Density-matrix bounds for the butadiynyl radical (HCCCC) as the C1–C2 bond stretches, (9e, 8o)

The model geometry is planar Cs, with these bond lengths in Å: C1–C2 1.23; C2–C3 1.34; C3–C4 1.28; C1–H 1.07. Angles: C2–C1–H 180°, C1–C2–C3 180°, C4–C3–C2 168°. From there C1–C2 is set to r = 1.23, 1.5, 1.8, 2.1, 2.5 and 3.1 Å, the pieces moving rigidly. At each point H is the Coulomb Hamiltonian of 9 electrons in the 8 natural orbitals of a ²A″ CASSCF/cc-pVDZ solution, with 8 inner orbitals (8 a′) kept full. This finite model is defined by its integrals in double precision, and its lower bounds say nothing about the continuum.

Orbitals at 1.23 Å (Cs labels; main atomic weights):
1 (a′): in-plane π(C3–C4); C3 2p 59%, C4 2p 34%
2 (a′): σ(C1–C2); C1/C2 2p 58%, C2 2s 21%
3 (a′): in-plane π(C1–C2); C1 2p 53%, C2 2p 44%
4 (a″): π(C1–C2, C2–C3); C2 2p 50%, C1 2p 34%
5 (a″): π(C3–C4); C3 2p 46%, C4 2p 34%
6 (a′): in-plane π*(C1–C2); C1 2p 47%, C2 2p 47%
7 (a″): π*(C1–C2); C1 2p 48%, C2 2p 44%
8 (a′): σ*(C1–C2); C2 2s 38%, C1 2s 35%

E(r) is H's lowest doublet eigenvalue, in millihartree (mEh) from −151.824 hartree. The correlation energy will mean its depth below Φ, the high-spin determinant of these orbitals with most weight in that state. How do the lower bounds hold up along this path, and what do they prove about its shape?

Energy bounds are rounded outwards (lower ones down, upper ones up). The gaps and percentages that follow come from the printed numbers.

⟨H⟩ is linear in the one- and two-electron density matrices (the moments), so its minimum under conditions that every state obeys is a lower bound, here certified in interval arithmetic. The minimizing moments are called the optimum. With annihilators a, occupations n = a†a and their total N, ⟨B†B⟩ ≥ 0 for any linear combination B of monomials aa (D), a†a† (Q) or a†a (G). For aaa (T1) or a†aa (T2), the three-electron terms cancel in ⟨B†B + BB†⟩ ≥ 0. With S_z = S = 1/2, the sum rules are ⟨X(N↑ − 5)⟩ = ⟨X(N↓ − 4)⟩ = ⟨XS₊⟩ = 0 for X = 1 or a†a.

Full CI gives the trial state Ψ (²A″), which is numerically exact, so the gaps below are the lower bounds' own slack.
r | natural occupations | weight of Φ | correlation energy | E ≤
1.23 Å | 1.99 1.98 1.94 1.93 1.00 0.07 0.06 0.02 | 0.92 | 109 | −109.492
1.5 Å | 1.98 1.96 1.89 1.87 1.00 0.14 0.11 0.04 | 0.83 | 152 | −43.87
1.8 Å | 1.97 1.91 1.88 1.69 0.99 0.33 0.13 0.10 | 0.70 | 183 | 66.97
2.1 Å | 1.98 1.86 1.78 1.42 1.00 0.59 0.23 0.14 | 0.50 | 237 | 143.94
2.5 Å | 1.96 1.93 1.93 1.91 1.00 0.10 0.10 0.08 | 0.87 | 102 | 135.277
3.1 Å | 1.97 1.93 1.93 1.93 1.00 0.09 0.09 0.07 | 0.88 | 98.2 | 109.766
At 2.1 Å, Φ is a poor reference. It may lie well above the Hartree–Fock determinant, which would make the relative gaps there look smaller.

Lower bounds, with each gap as a share of the correlation energy:
r | DQ | DQG | DQG+T1 | DQG+T1+T2
1.23 Å | −612 (461%) | −123.04 (12%) | −116.24 (6.2%) | −110.405 (0.84%)
1.5 Å | −828 (516%) | −68.6 (16%) | −56.40 (8.2%) | −45.93 (1.4%)
1.8 Å | −1105 (640%) | 37.8 (16%) | 52.59 (7.9%) | 63.98 (1.6%)
2.1 Å | −1299 (609%) | 111.3 (14%) | 126.66 (7.3%) | 140.22 (1.6%)
2.5 Å | −1320 (1427%) | 121.50 (14%) | 130.34 (4.8%) | 134.774 (0.49%)
3.1 Å | −1455 (1593%) | 101.27 (8.7%) | 106.30 (3.5%) | 109.306 (0.47%)
mean seconds | 2.4 | 3.3 | 6.5 | 54

Next is the DQG optimum, uncertified. An eigenvalue is the least value of a condition's mean square over B with coefficients of norm 1 (– if above −10⁻⁵). At 1.23 Å, 1.5 Å, 1.8 Å and 2.1 Å another doublet is so close that the optimum may resemble a mixture of states.
r | DQG gap | largest difference from Ψ's occupations | T1 eigenvalue | T2 eigenvalue | gap closed by T1
1.23 Å | 13.548 | 0.40 | −0.020 | −0.025 | 50%
1.5 Å | 24.73 | 0.37 | −0.029 | −0.033 | 49%
1.8 Å | 29.17 | 0.19 | −0.033 | −0.042 | 51%
2.1 Å | 32.64 | 0.16 | −0.045 | −0.060 | 47%
2.5 Å | 13.777 | 0.058 | −0.030 | −0.054 | 64%
3.1 Å | 8.496 | 0.029 | −0.019 | −0.054 | 59%

At 1.23 Å, Ψ has the leading weights |22221000⟩ 0.918, |22021200⟩ 0.016, |22111110⟩ 0.014 (digits are occupations of that point's natural orbitals, in order). The DQG optimum violates T1, for example on orbitals 1 [in-plane π(C3–C4)], 3 [in-plane π(C1–C2)] and 6 [in-plane π*(C1–C2)]. For B = a₆↓a₃↓a₁↓ (braces are anticommutators), {B†, B} = n₁↓n₃↓n₆↓ + (1−n₁↓)(1−n₃↓)(1−n₆↓) = 1 − n₁↓ − n₃↓ − n₆↓ + n₁↓n₃↓ + n₁↓n₆↓ + n₃↓n₆↓ has the mean 0.002 in Ψ, but −0.019 in that optimum. Alone, this inequality gives E ≥ −122.42, closing 4.6% of the gap.

That optimum also violates T2, for example on orbitals 1 [in-plane π(C3–C4)], 3 [in-plane π(C1–C2)], 4 [π(C1–C2, C2–C3)], 6 [in-plane π*(C1–C2)] and 7 [π*(C1–C2)]. Take B₁ = a†₇↓a₆↓a₁↓ and B₂ = a†₄↓a₃↓a₁↓.
rounded mean of | Ψ | DQG
{B₁†, B₁} = n₁↓n₆↓(1−n₇↓) + (1−n₁↓)(1−n₆↓)n₇↓ = n₇↓ + n₁↓n₆↓ − n₁↓n₇↓ − n₆↓n₇↓ | 0.028 | 0.006
{B₂†, B₂} = n₁↓n₃↓(1−n₄↓) + (1−n₁↓)(1−n₃↓)n₄↓ | 0.034 | 0.004
{B₁†, B₂} = [n₁↓ + (1−n₁↓)]a†₄↓a†₆↓a₇↓a₃↓ = a†₄↓a†₆↓a₇↓a₃↓ | −0.020 | −0.016
In the last column the cross term's size exceeds the Cauchy–Schwarz limit √(0.006×0.004) = 0.005. For B = B₁ + B₂, ⟨B†B + BB†⟩ = 0.006 + 0.004 − 2×0.016 = −0.022, against 0.022 in Ψ. Alone, this 2×2 block gives E ≥ −122.82, closing 1.6% of the gap.

At 2.1 Å, where the DQG gap is largest in mEh, Ψ has the leading weights |22221000⟩ 0.496, |22201200⟩ 0.136, |22211100⟩ 0.124. The DQG optimum violates T1, for example on orbitals 2 [π(C2–C3, C3–C4)] and 8 [π*(C2–C3)]. For B = a₈↓a₈↑a₂↓, {B†, B} = n₂↓n₈↑n₈↓ + (1−n₂↓)(1−n₈↑)(1−n₈↓) = 1 − n₂↓ − n₈↑ − n₈↓ + n₂↓n₈↑ + n₂↓n₈↓ + n₈↑n₈↓ has the mean 0.002 in Ψ, but −0.020 in that optimum. Alone, this inequality gives E ≥ 111.6, closing 0.9% of the gap.

That optimum also violates T2, for example on orbitals 4 [in-plane π(C1–C2)], 6 [in-plane π*(C1–C2)] and 8 [π*(C2–C3)]. Take B₁ = a†₈↑a₄↓a₄↑ and B₂ = a†₈↑a₆↑a₄↓.
rounded mean of | Ψ | DQG
{B₁†, B₁} = n₄↑n₄↓(1−n₈↑) + (1−n₄↑)(1−n₄↓)n₈↑ = n₈↑ + n₄↑n₄↓ − n₄↑n₈↑ − n₄↓n₈↑ | 0.576 | 0.388
{B₂†, B₂} = n₄↓n₆↑(1−n₈↑) + (1−n₄↓)(1−n₆↑)n₈↑ | 0.049 | 0.004
{B₁†, B₂} = −[n₄↓(1−n₈↑) − (1−n₄↓)n₈↑]a†₄↑a₆↑ = −(n₄↓ − n₈↑)a†₄↑a₆↑ | −0.120 | −0.115
In the last column the cross term's size exceeds the Cauchy–Schwarz limit √(0.388×0.004) = 0.039. For B = B₁ + 3B₂, ⟨B†B + BB†⟩ = 0.388 + 9×0.004 − 6×0.115 = −0.266, against 0.297 in Ψ. Alone, this 2×2 block gains next to nothing.

At 3.1 Å, Ψ has the leading weights |22221000⟩ 0.879, |22111110⟩ 0.030, |20221002⟩ 0.029. The DQG optimum violates T1, for example on orbitals 4 [π(C2–C3, C3–C4)], 6 [mixed π] and 8 [C1 2p]. Take B₁ = a₈↓a₆↓a₆↑ and B₂ = a₈↓a₄↓a₄↑.
rounded mean of | Ψ | DQG
{B₁†, B₁} = n₆↑n₆↓n₈↓ + (1−n₆↑)(1−n₆↓)(1−n₈↓) = 1 − n₆↑ − n₆↓ − n₈↓ + n₆↑n₆↓ + n₆↑n₈↓ + n₆↓n₈↓ | 0.904 | 0.938
{B₂†, B₂} = n₄↑n₄↓n₈↓ + (1−n₄↑)(1−n₄↓)(1−n₈↓) | 0.052 | 0.011
{B₁†, B₂} = [n₈↓ + (1−n₈↓)]a†₆↑a†₆↓a₄↓a₄↑ = a†₆↑a†₆↓a₄↓a₄↑ | −0.126 | −0.144
In the last column the cross term's size exceeds the Cauchy–Schwarz limit √(0.938×0.011) = 0.102. For B = B₁ + 5B₂, ⟨B†B + BB†⟩ = 0.938 + 25×0.011 − 10×0.144 = −0.227, against 0.944 in Ψ. Alone, this 2×2 block gains next to nothing.

One point's lower bound and another's upper bound enclose E(3.1 Å) − E(1.23 Å), which the trial energies put at 219.258.
conditions | at least | at most | width over that
DQG | 101.27 − (−109.492) = 210.762 | 109.766 − (−123.04) = 232.806 | 10%
DQG+T1 | 106.30 − (−109.492) = 215.792 | 109.766 − (−116.24) = 226.006 | 4.7%
DQG+T1+T2 | 109.306 − (−109.492) = 218.798 | 109.766 − (−110.405) = 220.171 | 0.63%
DQG proves that 1.23 Å is the lowest of these points in this orbital space, whereas DQ cannot rule out 1.5 Å, 1.8 Å, 2.1 Å, 2.5 Å or 3.1 Å.